The spinless Salpeter equation for a particle of mass 1 in the Gaussian well

In the continuum in three dimensions (ħ = c = 1), H = √(p² + 1) + V(r), with V = −0.8e^(−0.005r²). Bound the lowest level E for ℓ = 0, 1 and 2. Gaps are relative to the binding energy below 1.

Bounds are rounded outwards (lower ones down, upper ones up). Gaps and other percentages come from the printed numbers.

Two local substitutes for the root give lower bounds. One is Herbst's inequality, which in the sector ℓ is |p| ≥ C/r with C = 2Γ(ℓ/2 + 1)²/Γ(ℓ/2 + ½)². It's applied after √(p² + 1) ≥ s|p| + √(1 − s²) for any s in [0, 1]. The other uses that the square root is operator monotone: for any φ(r), 1 + p² ≥ M = 1 + φ′ + (2ℓ + 2)φ/r − φ², so H ≥ V + √M if M ≥ 0. From above, the root lies below each tangent (1 + p² + μ²)/(2μ), which gives a Schrödinger operator, and Ritz's method can take it exactly in momentum space. All bounds are proved in interval arithmetic. Brackets show the gap to the best bound on the other side.

For ℓ = 0, where the binding energy is about 0.674 (uncertified):
- With C = 2/π and s = 0.24, V + 0.24C/r ≥ −0.7148, with its minimum at r ≈ 2.7, and the mass adds about 0.97077, so E ≥ 0.255 (11%).
- φ = 0.91r/√(100 + r²) gives M = 1 + 2.73/√(100 + r²) − 0.8281r²/(100 + r²) − 0.91r²/(100 + r²)^(3/2) and E ≥ 0.3233 (0.46%), tightest at r ≈ 4.0.
- φ = 0.945r/√(100 + r²) − 0.14r/(25 + r²) gives M = 1 + 2.835/√(100 + r²) − 0.42/(25 + r²) − 0.893025r²/(100 + r²) + 0.2646r²/((25 + r²)√(100 + r²)) − 0.945r²/(100 + r²)^(3/2) + 0.2604r²/(25 + r²)² and E ≥ 0.3243 (0.31%), tightest at r ≈ 3.7.
- The best φ solves a Klein–Gordon problem: a validated node count shows 1 + p² ≥ max(0.326299 − V, 0)², so E ≥ 0.326299 (0.013%).
- The nonrelativistic tangent μ = 1 adds 1 to the level of p²/2 + V, at most −0.6705801, so E ≤ 0.329420 (0.46%).
- The tangent μ = 1.062 adds about 1.0018098 to the level of p²/2.124 + V, at most −0.6742767, so E ≤ 0.327534 (0.18%).
- The radial function e^(−0.39r) has ⟨V⟩ ≈ −0.7295660 and ⟨p²⟩ = 0.1521, so Jensen's inequality would put its kinetic term below 1.0733593. Its momentum density, ∝ p²/(p² + 0.1521)⁴, gives about 1.0689417, so E ≤ 0.339376 (1.9%).
- Polynomials of 4, 6 and 8 terms times e^(−1.2r) give E ≤ 0.3294973, 0.3263851 and 0.3263833 (0.9 s).
So 0.326299 ≤ E ≤ 0.3263833, a gap of 0.013%. The last Ritz step gained 2.1% of that.

For ℓ = 1, where the binding energy is about 0.594 (uncertified):
- With C = π/2 and s = 0.36, V + 0.36C/r ≥ −0.5979, with its minimum at r ≈ 4.3, and the mass adds about 0.9330, so E ≥ 0.335 (12%).
- φ = 36.5r/(400 + r²) gives M = 1 + 182.5/(400 + r²) − 1405.25r²/(400 + r²)² and E ≥ 0.40524 (0.11%), tightest at r ≈ 5.4.
- φ = 37.9r/(400 + r²) − 0.402r/(100 + r²) gives M = 1 − 2.01/(100 + r²) + 189.5/(400 + r²) + 0.642396r²/(100 + r²)² + 30.4716r²/((100 + r²)(400 + r²)) − 1512.21r²/(400 + r²)² and E ≥ 0.40566 (0.034%), tightest at r ≈ 0 and 6.2.
- The best φ gives E ≥ 0.40575 (0.019%).
- The nonrelativistic tangent μ = 1 adds 1 to the level of p²/2 + V, at most −0.587578, so E ≤ 0.41243 (1.1%).
- The tangent μ = 1.1 adds about 1.004545 to the level of p²/2.2 + V, at most −0.596956, so E ≤ 0.40759 (0.31%).
- The radial function r e^(−0.48r) has ⟨V⟩ ≈ −0.686835 and ⟨p²⟩ = 0.2304, so Jensen's inequality would put its kinetic term below 1.109234. Its momentum density, ∝ p⁴/(p² + 0.2304)⁶, gives about 1.104614, so E ≤ 0.41778 (2.0%).
- Polynomials of 4, 6 and 8 terms times r e^(−r) give E ≤ 0.4059580, 0.4058662 and 0.4058641 (0.7 s).
So 0.40575 ≤ E ≤ 0.4058641, a gap of 0.019%. The last Ritz step gained 1.8% of that.

For ℓ = 2, where the binding energy is about 0.518 (uncertified):
- With C = 8/π and s = 0.43, V + 0.43C/r ≥ −0.4887, with its minimum at r ≈ 5.4, and the mass adds about 0.9028, so E ≥ 0.414 (13%).
- φ = 37r/(400 + r²) gives M = 1 + 259/(400 + r²) − 1443r²/(400 + r²)² and E ≥ 0.48101 (0.15%), tightest at r ≈ 6.3.
- φ = 38.5r/(400 + r²) − 0.4488r/(100 + r²) gives M = 1 − 3.1416/(100 + r²) + 269.5/(400 + r²) + 0.69617856r²/(100 + r²)² + 34.5576r²/((100 + r²)(400 + r²)) − 1559.25r²/(400 + r²)² and E ≥ 0.48153 (0.051%), tightest at r ≈ 0 and 7.3.
- The best φ gives E ≥ 0.48166 (0.026%).
- The nonrelativistic tangent μ = 1 adds 1 to the level of p²/2 + V, at most −0.507305, so E ≤ 0.49270 (2.1%).
- The tangent μ = 1.14 adds about 1.0085965 to the level of p²/2.28 + V, at most −0.5246161, so E ≤ 0.48399 (0.45%).
- The radial function r² e^(−0.56r) has ⟨V⟩ ≈ −0.648698 and ⟨p²⟩ = 0.3136, so Jensen's inequality would put its kinetic term below 1.146124. Its momentum density, ∝ p⁶/(p² + 0.3136)⁸, gives about 1.140987, so E ≤ 0.49229 (2.1%).
- Polynomials of 4, 6 and 8 terms times r² e^(−1.2r) give E ≤ 0.4831857, 0.4817995 and 0.4817921 (1 s).
So 0.48166 ≤ E ≤ 0.4817921, a gap of 0.026%. The last Ritz step gained 5.6% of that.

The step from ℓ = 0 to ℓ = 1 is therefore between 0.07936 and 0.07957.